Ising complete graph of five spins with a uniform cavity mode

With Pauli matrices X, Y, Z, and no cut-off on the quanta, whose energy is the unit,
H = h + a†a + gV(a + a†), g = 0.4,
h = 0.5(X₁ + X₂ + X₃ + X₄ + X₅) + 0.5(Z₁Z₂ + Z₁Z₃ + Z₁Z₄ + Z₁Z₅ + Z₂Z₃ + Z₂Z₄ + Z₂Z₅ + Z₃Z₄ + Z₃Z₅ + Z₄Z₅),
V = Z₁ + Z₂ + Z₃ + Z₄ + Z₅.
Enclose the lowest energy E.

Bounds are rounded outwards (lower ones down, upper ones up). Gaps come from the printed numbers.

h has the lowest level −3.018. With |A|² = A†A, dropping |a + gV|² leaves h − 0.16V² ≥ −3.406, where
V² = 5 + 2(Z₁Z₂ + Z₁Z₃ + Z₁Z₄ + Z₁Z₅ + Z₂Z₃ + Z₂Z₄ + Z₂Z₅ + Z₃Z₄ + Z₃Z₅ + Z₄Z₅).
The bound ignores the commutators
C = [h, V] = −i(Y₁ + Y₂ + Y₃ + Y₄ + Y₅),
D = [V, C] = −2(X₁ + X₂ + X₃ + X₄ + X₅),
C†C = 5 + 2(Y₁Y₂ + Y₁Y₃ + Y₁Y₄ + Y₁Y₅ + Y₂Y₃ + Y₂Y₄ + Y₂Y₅ + Y₃Y₄ + Y₃Y₅ + Y₄Y₅).

Eigenstates have ⟨[H, Va]⟩ = ⟨(C − V)a − gV²⟩ = 0. Adding cg times this and its adjoint turns the square into |a + g(1 − c)V − gcC|², and leaves h − g²[(1 + c²)V² − c(1 − c)D + c²C†C]. Its lowest level, a lower bound on E for any c, is at least −3.248 at c = 0.15, −3.228 at 0.2, −3.226 at 0.25, −3.240 at 0.3 and −3.323 at 0.4 (near the best of eleven values tried, 10 ms in all). For c = 0.25 the operator is
h − 0.17V² + 0.03D − 0.01C†C = −0.9 + 0.44(X₁ + X₂ + X₃ + X₄ + X₅) − 0.02(Y₁Y₂ + Y₁Y₃ + Y₁Y₄ + Y₁Y₅ + Y₂Y₃ + Y₂Y₄ + Y₂Y₅ + Y₃Y₄ + Y₃Y₅ + Y₄Y₅) + 0.16(Z₁Z₂ + Z₁Z₃ + Z₁Z₄ + Z₁Z₅ + Z₂Z₃ + Z₂Z₄ + Z₂Z₅ + Z₃Z₄ + Z₃Z₅ + Z₄Z₅).

The adiabatic bound works with the coordinate q = (a + a†)/2 instead. The zero-point energy of an oscillator of frequency κ gives a†a ≥ (1 − κ²)q² − (1 − κ)/2, and what is left can be minimized at each q. The lowest level of h + 0.8qV is concave in q, so it lies above its chords, and its slope is at most 4 in size. At q = 0, ±0.4, …, ±2.4 it is at least −3.018, −3.109, −3.378, −3.824, −4.449, −5.246, −6.211. With κ = 0.6 the worst piece is −3.018 − 0.2275q + 0.64q² − 0.2, at q ≈ 0.178, so E ≥ −3.239. A finer and wider grid gives −3.194 at κ = 0.65, and a coherent state at q = 0 gives E ≤ −3.017.

Ritz gives −3.117 with 1 quantum, −3.1346 with 2, −3.13947 with 4 and −3.1396940 with 8. From below, E ≥ x if every 32×32 pivot Fₙ = h + n − x − (n + 1)g²VFₙ₊₁⁻¹V is positive, where a completed square shows Fₙ ≥ n/2 for large n. With that and Ritz at 26 quanta, E is in [−3.1396944, −3.1396943] (60 ms). Relative to the shift from h's level (≈ 0.122) the gaps are 218% (square), 71% (commutator) and 45% (adiabatic).

uncertified means | h | V² | D | C†C
lowest level at c = 0 | −2.92 | 3.05 | 9.72 | 7.76
at c = 0.25 | −2.96 | 2.77 | 9.61 | 8.36
Ritz state, with ⟨a†a⟩ ≈ 0.072 | −2.90 | 2.47 | 9.06 | 10.16

As g varies, with the lower bounds on the left:
g | square | commutator (c) | adiabatic (κ) | E | coherent state
0.1 | −3.039 | −3.029 (0.2) | −3.028 (0.98) | [−3.025, −3.024] | −3.017
0.2 | −3.102 | −3.062 (0.2) | −3.058 (0.92) | [−3.044, −3.043] | −3.017
0.3 | −3.216 | −3.123 (0.2) | −3.109 (0.82) | [−3.080, −3.079] | −3.017
0.4 | −3.406 | −3.226 (0.25) | −3.194 (0.65) | [−3.140, −3.139] | −3.017
0.6 | −4.810 | −4.677 (0.1) | −4.890 (0.05) | [−4.452, −4.451] | −4.392
0.8 | −11.202 | −11.190 (0.02) | −11.643 (0) | [−11.147, −11.146] | −11.141